Ground-state conditions on ⟨Z⟩ for the spin-1/2 anisotropic XY model in a field on the simplex-decorated diamond lattice, J = (1, 1), η = 0.5, h = 1.5

Spins 1/2 with Pauli matrices X, Y, Z sit on the infinite diamond lattice with every site replaced by a fully connected group of sites, one for each of its bonds. Its 3D cell has eight sites (A1 to A8), and A4(1,0,0) is A4 shifted by (1,0,0) cells. Each cell's 16 bonds form two symmetry classes:
class 1, J₁ = 1: A1–A2, A1–A6, A1–A8, A2–A6, A2–A8, A3–A4, A3–A5, A3–A7, A4–A5, A4–A7, A5–A7, A6–A8 (making tetrahedra)
class 2, J₂ = 1: A1–A3, A2–A4(1,0,0), A5–A8(0,0,1), A6–A7(0,1,0) (making dimers)
H = Σ J (XᵢXⱼ + η YᵢYⱼ) − h Σ Zᵢ counts each bond once, with η = 0.5 and h = 1.5. Bound m, the mean of ⟨Z⟩ over the sites, from both sides, for every periodic state that has the least energy per site, e.

Bounds and ranges are rounded outwards (lower ends down, upper ends up). Widths and percentages come from the printed numbers.

Let x₁, x₂ be the means of ⟨XX⟩ over each class, y₁, y₂ those of ⟨YY⟩ over each class and m that of ⟨Z⟩ over the sites. Then e = 1.5 x₁ + 0.5 x₂ + 0.75 y₁ + 0.25 y₂ − 1.5 m. A ground state is stationary, ⟨[H, O]⟩ = 0 for any local O. It is also stable, ⟨P†[H, P]⟩ ≥ 0, as no local operator P can lower its energy (Bratteli–Kishimoto–Robinson). Both conditions are linear in the state, so they survive averaging over symmetries.

Call A1 site 0 and its neighbours A2, A6, A8, A3 sites 1 to 4. Then
  [H, X₀]/2i = −1.5 Y₀ − 0.5 Z₀Y₁ − 0.5 Z₀Y₂ − 0.5 Z₀Y₃ − 0.5 Z₀Y₄
  [H, Y₀]/2i = 1.5 X₀ + Z₀X₁ + Z₀X₂ + Z₀X₃ + Z₀X₄
For P = aX₀ + ibY₀, stability reads a²(1.5 m − 1.5 y₁ − 0.5 y₂) + 2ab(−1.5) + b²(1.5 m − 3x₁ − x₂) ≥ 0 for all real a and b. In particular a = ±b gives 3m − 1.5 y₁ − 0.5 y₂ − 3x₁ − x₂ − 3 ≥ 0 and 3m − 1.5 y₁ − 0.5 y₂ − 3x₁ − x₂ + 3 ≥ 0.
Stationarity of Y₀X₁, with equivalent strings merged and A4(1,0,0) as site 5, is
  0.5 m + 1.5 x₁ − 1.5 y₁ − ⟨Y₀Z₁Y₂⟩ − 0.5 ⟨Y₀Z₁Y₅⟩ + 2⟨Z₀X₁X₂⟩ + ⟨Z₀X₁X₄⟩ = 0.

Any state bounds e from above. These repeat a unit along the given cell vectors, perhaps with commuting or disjoint gates on top, so that interval arithmetic can evaluate them on the infinite lattice.
optimized unit | repeated by | e ≤
eight unentangled spins | (1,0,0) (0,1,0) (0,0,1) | −1.5625 + 10⁻⁶
eight spins with 16 commuting gates exp(−iθSᶻSᶻ), one a bond, in local axes | (1,0,0) (0,1,0) (0,0,1) | −1.5641
one 16-site and one 8-site cluster | (1,0,0) (1,−1,1) (0,1,2) | −1.5640
one 16-site cluster joined by four 4-site gates | (1,0,0) (1,−1,1) (0,1,1) | −1.5663

The matrix ⟨P†Q⟩ over any list of operators is positive semidefinite in every state. A ground state averaged over symmetries keeps its energy, so entries can be equated under translations and 48 point operations, and many vanish or coincide by spin symmetries and time reversal. Optimizing over the remaining entries, or moments, is a semidefinite program, whose dual certificate is verified in interval arithmetic. The list is centred on A1, with 1 included, and reach is the sum of an operator's sites' distances from the centre, in bonds. This positivity uses X, Y, Z to reach 4 (123); H's own bond strings to reach 5 (56); other Pauli strings on bonds to reach 4 (112); products of spins two steps apart to reach 2 (81). Stability uses X, Y, Z to reach 3 (69); bond strings to reach 2 (63). The equations come from those short products O of two listed operators whose commutator needs no new moment. Each row minimizes and maximizes m, and also e where no trial energy is assumed.
row | constraints | moments | equations | m | width, of the possible 2 | e | seconds for m
1 | positivity, and e at most the unentangled state's | 1134 | 0 | 0.727 to 0.976 | 12% | ≥ −1.5757 | 2
2 | positivity, and e at most the best trial state's | 1134 | 0 | 0.772 to 0.968 | 9.8% | ≥ −1.5757 | 2
3 | positivity and stationarity, with no trial state | 1134 | 47 | −0.846 to 0.949 | 90% | −1.5757 to 2.3127 | 3
4 | row 3, and stability for P on one site | 1134 | 47 | 0.741 to 0.949 | 10% | −1.5757 to −1.5284 | 4
5 | row 3, and stability for sums of one-site operators | 1164 | 55 | 0.776 to 0.948 | 8.6% | −1.5757 to −1.5487 | 4
6 | row 5, with bond strings in those sums | 1496 | 113 | 0.813 to 0.944 | 6.6% | −1.5757 to −1.5608 | 6
7 | row 6 without stationarity | 1496 | 0 | 0.798 to 0.951 | 7.7% | −1.5757 to −1.5572 | 7
8 | row 6, and e at most the best trial state's | 1496 | 113 | 0.813 to 0.944 | 6.6% | ≥ −1.5757 | 5
9 | row 8 with longer lists | 3472 | 113 | 0.819 to 0.939 | 6.0% | ≥ −1.5754 | 53

Row 9 takes X, Y, Z to reach 5 (231); H's own bond strings to reach 6 (74); products of spins two steps apart to reach 3 (135); three-spin products to reach 2 (162) for positivity. The trial energy alone (row 2) leaves a window of 0.196, stability and stationarity alone (row 6) leave 0.131, and together (row 8) they leave 0.131. With no wavefunction at all, the conditions prove e ≤ −1.5608, which is weaker than even the unentangled state.

The rows' certificates aren't printed. Row 9 gives the best lower bound on e, and a trial state the best upper one. So −1.5754 ≤ e ≤ −1.5663, which is 0.0038 to 0.0129 below the unentangled state's −1.5625. Diagonalizing 16 sites with periods (1,0,0) (1,−1,1) (0,1,1) gives an uncertified −1.5763, which the lower bound rules out for the infinite lattice.
The result is 0.819 ≤ m ≤ 0.939, from row 9. The unentangled state has 0.750, which is ruled out, and the best trial state has 0.856. Row 8 also bounds other symmetry-averaged means:
mean | proved range
x₁ | −0.134 to −0.095
x₂ | −0.388 to −0.254
y₁ | 0.034 to 0.089
XX on A1–A4 (2 steps apart) | 0.063 to 0.125
XX on A1–A2(−1,0,0) (3 steps apart) | −0.125 to −0.012
XX on A1–A4(0,1,0) (3 steps apart) | −0.146 to 0.123

At other fields, row 6 needs no trial state to give:
h | m | e | width of e's range, relative to its lower end
0.5 | −0.099 to 0.572 | −1.1728 to −0.6136 | 48%
1 | 0.161 to 0.809 | −1.3026 to −1.0441 | 20%
2 | 0.969 to 0.974 | −2.0504 to −2.0491 | 0.063%
2.5 | 0.984 to 0.985 | −2.5400 to −2.5397 | 0.012%
3.5 | 0.992 to 0.993 | −3.5293 to −3.5291 | 0.0057%